The mean square radius and inner probability of a quark pair in the Cornell potential, for l = 2

One particle moves in the 3D continuum with H = −½∇² + V, where V = −3/r + r. Its lowest state with angular momentum l = 2 is ψ, with energy E₀. Enclose the mean square radius ⟨r²⟩ and the inner probability P that r < 1, using trial functions that are r² exp(−κr) times a polynomial of n terms. Bounds are rounded outwards. Widths are taken from the printed bounds; other table entries, intermediate steps and diagnostics use unrounded values.

The bound τ is rounded up, except where it multiplies another number. The table's energies E are rounded up too.

As r is convex in 1/r, it lies above its tangent at r = 2, 4 − 4/r. So V ≥ 4 − 7/r, and the second l = 2 level is at least β = 4 − 7²/32 = 79/32 ≈ 2.468.

Take the radial trial function φ = g = r² exp(−7r/4). Averages over the density g²r² are [rᵏ] = (k + 6)!/(720×(7/2)ᵏ). Hφ = hg, with h = 9/(4r) − 49/32 + r. So E = [h] = 21/16 − 49/32 + 2 = 57/32 ≈ 1.7812, and [h²] = 1323/640 − 1029/256 + 7009/1024 − 49/8 + 32/7 = 119663/35840 ≈ 3.33881, which before rounding leaves the variance σ² ≈ 0.16596. By Temple and Eckart, φ's angle to ψ has tan θ ≤ τ = σ/(β − E) = 0.40738/0.68750 ≈ 0.5926.

A small angle alone does not bound an unbounded A. But expanding ⟨ψ|A|φ⟩ about either state shows that their means differ by at most τ(Δ + Δ_ψ), where Δ and Δ_ψ are the standard deviations of A in φ and ψ. For A = r², φ has ⟨A⟩ = 32/7 ≈ 4.571 and ⟨A²⟩ = 11520/343, so Δ = 3.562. The gap limits ψ's spread: Aψ's excited part has the energy ½⟨A′²⟩, so Δ_ψ² ≤ ⟨A′²⟩/(2(β − E)) = 2.909⟨r²⟩. The unknown X = ⟨r²⟩ then obeys X ≤ 6.682 + 1.011√X, so X ≤ 9.855. From below, A ≥ 0 is enough (Weinhold): ⟨A⟩ ≥ ⟨ψ|A|φ⟩²/4.571 ≥ (4.571 − 0.5926×3.562)²/(4.571(1 + τ²)) ≈ 0.9803.

In φ, P = 1 − (1426333/46080) exp(−7/2) ≈ 0.06529 = sin²(0.2584). A projector's angle changes by at most θ ≤ 0.5350, so P lies in [0.000, 0.508].

Each row takes the round κ with the least τ, in a range set by a numerical estimate of ⟨r⟩, with round coefficients up to n = 2 and Ritz vectors beyond, all evaluated in exact rationals. The times leave out the search:
n | κ | ms | E | σ | τ | ⟨r²⟩ in φ | in ψ | P in φ | in ψ
1 | 7/4 | 0.4 | 1.78125 | 0.407 | 0.593 | 4.571 | [0.98, 9.86] | 0.06529 | [0.000, 0.508]
2 | 7/3 | 0.5 | 1.71833 | 0.170 | 0.227 | 3.861 | [2.59, 5.34] | 0.06703 | [0.001, 0.217]
3 | 2 | 1 | 1.70654 | 0.0955 | 0.126 | 3.515 | [2.91, 4.23] | 0.07334 | [0.022, 0.151]
4 | 5/2 | 1 | 1.70442 | 0.0329 | 0.0430 | 3.457 | [3.26, 3.69] | 0.07189 | [0.0512, 0.0957]
6 | 5/2 | 3 | 1.70430 | 0.00660 | 0.00864 | 3.453 | [3.414, 3.499] | 0.07198 | [0.0675, 0.0766]
8 | 8/3 | 4 | 1.70430 | 0.000832 | 0.00109 | 3.453 | [3.447, 3.459] | 0.07202 | [0.0714, 0.0726]
12 | 11/3 | 7 | 1.70430 | 5.86×10⁻⁶ | 7.66×10⁻⁶ | 3.452643 | [3.452608, 3.452683] | 0.0720171 | [0.0720131, 0.0720212]

The last intervals are 0.0022% and 0.011% of their middles wide. Finite differences (uncertified) give ⟨r²⟩ = 3.453 and P = 0.07202, and the rest of the spectrum from 3.1, so β keeps 55% of the gap. The worked φ's true tan θ is 0.21, against 0.60. For ⟨r²⟩, the true Δ_ψ is 2.21, against the last row's bound of 3.01.